Delsarte–Yudin bounds for 59 particles on the sphere S³ with the Riesz repulsion 1/r⁶

N = 59 classical particles lie on the unit sphere in ℝ⁴, and r is the chord between two. The energy E sums 1/r⁶ over all 1711 pairs, and E₀ is its minimum.

Bounds are rounded outwards (lower ones down, upper ones up). Gaps come from the printed bounds, and shares of the gap are rounded so that they add up.

With t = x·y = 1 − r²/2, a pair has f(t) = 1/(2 − 2t)³. The zonal polynomials of S³ are P₁ = t, P₂ = (4t² − 1)/3, P₃ = 2t³ − t, P₄ = (16t⁴ − 12t² + 1)/5, P₅ = (16t⁵ − 16t³ + 3t)/3, P₆ = (64t⁶ − 80t⁴ + 24t² − 1)/7, … By the addition theorem, each structure factor S_k = 1 + (2/59) Σ_pairs P_k(t) is a sum of squares. For h = Σ c_k P_k,
E = 1740.5 c₀ − 29.5 h(1) + Σ_pairs (f − h) + 29.5 Σ_(k≥1) c_k S_k,
so E₀ ≥ 1740.5 c₀ − 29.5 h(1) if h ≤ f and c₁, c₂, … ≥ 0.

Where should h touch f? The uniform moments are ⟨t^j⟩ = 0, 1/4, 0, 1/8, 0, 5/64, 0, 7/128, 0, … If S₁ to S_m vanished, a particle's 58 partners would have Σ t^j = 59⟨t^j⟩ − 1 = −1, 55/4, −1, 51/8, −1, 231/64, −1, 285/128, −1, … up to j = m. Rule m, the Gauss or Radau quadrature for these sums, puts w partners at each root t of a polynomial. As f's derivatives are nonnegative, its Hermite interpolant there is an h ≤ f. Each has c_k ≥ 0, and proves E₀ ≥ 29.5 Σ w f. The last column is the rule's own 1 + Σ w P_(m+1)(t), which no real configuration can make negative. All entries are calculated from the unrounded t and w.
m | polynomial | t (w) | f(t) | lower bound | S_(m+1)
1 | 58t + 1 | −0.017 (58) | 0.1188 | 203 | −18
2 | (t + 1)(76t − 17) | −1 (11.42), 0.224 (46.58) | 0.01563, 0.2672 | 372 | −20
3 | 72t² + 4t − 17 | −0.514 (28.37), 0.459 (29.63) | 0.03598, 0.7891 | 719 | −9.8
4 | (t + 1)(102t² − 26t − 17) | −1 (3.99), −0.300 (31.56), 0.555 (22.45) | 0.01563, 0.05687, 1.420 | 995 | −10
5 | 90t³ + 12t² − 41t − 2 | −0.722 (13.72), −0.048 (28.16), 0.637 (16.12) | 0.02449, 0.1085, 2.609 | 1340 | −5.4
6 | (t + 1)(624t³ − 114t² − 234t + 19) | −1 (1.76), −0.570 (17.88), 0.079 (25.04), 0.673 (13.32) | 0.01563, 0.03233, 0.1602, 3.568 | 1537 | −4.5
7 | 464t⁴ + 160t³ − 288t² − 60t + 19 | −0.833 (6.75), −0.389 (18.61), 0.182 (21.12), 0.695 (11.52) | 0.02030, 0.04667, 0.2285, 4.388 | 1663 | −0.90
8 | (t + 1)(1520t⁴ + 352t³ − 912t² − 132t + 57) | −1 (0.53), −0.779 (7.81), −0.348 (18.07), 0.198 (20.29), 0.697 (11.3) | 0.01563, 0.02219, 0.05105, 0.2427, 4.499 | 1677.4 | 4.1
At m = 9, 64t⁵ + 240t⁴ + 32t³ − 144t² − 24t + 9 has a root outside (−1, 1). Rule 8 has S₁₀ = 5.8, S₁₁ = −3.4, S₁₂ = −0.41, S₁₃ = 1.2, S₁₄ = 1.0.

For an explicit h of degree 5, round the nodes to −0.7, −0.7, 0, 0, 0.6, 0.6 (doubled where h is tangent). Calculated unrounded and shown to 4 decimals, f's divided differences are
order 0: 0.0254, 0.0254, 0.125, 0.125, 1.9531, 1.9531
order 1: 0.0449, 0.1422, 0.375, 3.0469, 14.6484
order 2: 0.139, 0.3325, 4.4531, 19.3359
order 3: 0.2764, 3.1697, 24.8047
order 4: 2.2256, 16.6423
order 5: 11.0898
h = 0.0254 + 0.0449(t + 0.7) + 0.139(t + 0.7)² + 0.2764(t + 0.7)²t + 2.2256(t + 0.7)²t² + 11.0898(t + 0.7)²t²(t − 0.6)
= 0.125 + 0.375t − 1.6438t² − 0.4892t³ + 11.0974t⁴ + 11.0898t⁵
= 1.1012 + 3.596 P₁ + 5.0094 P₂ + 5.3003 P₃ + 3.4679 P₄ + 2.0793 P₅.
Here f − h = (t + 0.7)²t²(t − 0.6)² f⁽⁶⁾(ξ)/720 ≥ 0, h(1) = 20.554 and E₀ ≥ 1310.

Rule 8 violates S₁₁ ≥ 0. Linear programs go further, with h ≤ f proved in interval arithmetic.
degree | k > 8 held at S_k ≈ 0 | nearest shells t (w) with w ≥ 0.01, uncertified | lower bound | next S_k ≤ −0.002 (k ≤ 26) | seconds
11 | 11 | −0.296 (15.28), 0.207 (19.64), 0.698 (11.22) | 1681.2 | S₁₂ = −2.4 | 0.08
12 | 11, 12 | −0.176 (9.81), 0.221 (18.32), 0.699 (11.13) | 1685.4 | S₁₃ = −2.0 | 0.1
13 | 11, 12, 13 | 0.007 (9.6), 0.262 (14.08), 0.701 (10.88) | 1696.4 | – | 0.1

The best of 1000 numerical descents has, numerically, 8 kinds of site, with t from −1 to 0.751. Its verified energy gives 1696.4 ≤ E₀ ≤ 1764.7. Relative to the upper bound, the gap is 88% at degree 1, 79% at 2, 59% at 3, 44% at 4, 24% at 5, 13% at 6, 5.8% at 7, 4.9% at 8, 4.7% at 11, 4.5% at 12 and 3.9% at 13.

Of the remaining gap of 68.3, Σ (f − h) supplies 61.9% (all shares are uncertified, and from unrounded values). Here the trial's pairs are assigned to the relaxed optimum's nearest shell in t:
r | partners, relaxed | partners, trial | share of gap
0.773 | 10.9 | 10.98 | 43.4%
1.215 | 14.1 | 13.53 | 8.5%
1.409 | 9.60 | 9.46 | 0.7%
1.664 | 14.5 | 14.64 | 1.5%
1.823 | 4.69 | 4.88 | 0.5%
1.935 | 4.27 | 4.51 | 7.3%
The S_k supply 38.1%, with 10.4% from those that the next table leaves out. Forbidding P_k at degree 13 adds the last column to the relative gap. A 0 means zero within the solvers' tolerance.
k | c_k | relaxed S_k | trial S_k | share of gap | loss
1 | 6.25 | 0 | 0 | 0% | 93%
2 | 10.1 | 0 | 0.0024 | 1.0% | 81%
4 | 10.8 | 0 | 0.017 | 8.0% | 51%
6 | 4.36 | 0 | 0.048 | 9.0% | 19%
7 | 1.80 | 0 | 0.016 | 1.3% | 7.3%
8 | 0 | 0.28 | 0.91 | 0% | 0
9 | 0 | 4.7 | 3.7 | 0% | 0
10 | 0 | 2.4 | 2.0 | 0% | 0
11 | 0.529 | 0 | 0.37 | 8.4% | 1.0%

No slack term can exceed the gap, so a ground state has every r ≥ 0.46 (by interval bounds on the last f − h; the trial's least is 0.706) and S₁ ≤ 68.3/(29.5c₁) ≤ 0.38, or |Σx| ≤ 4.8.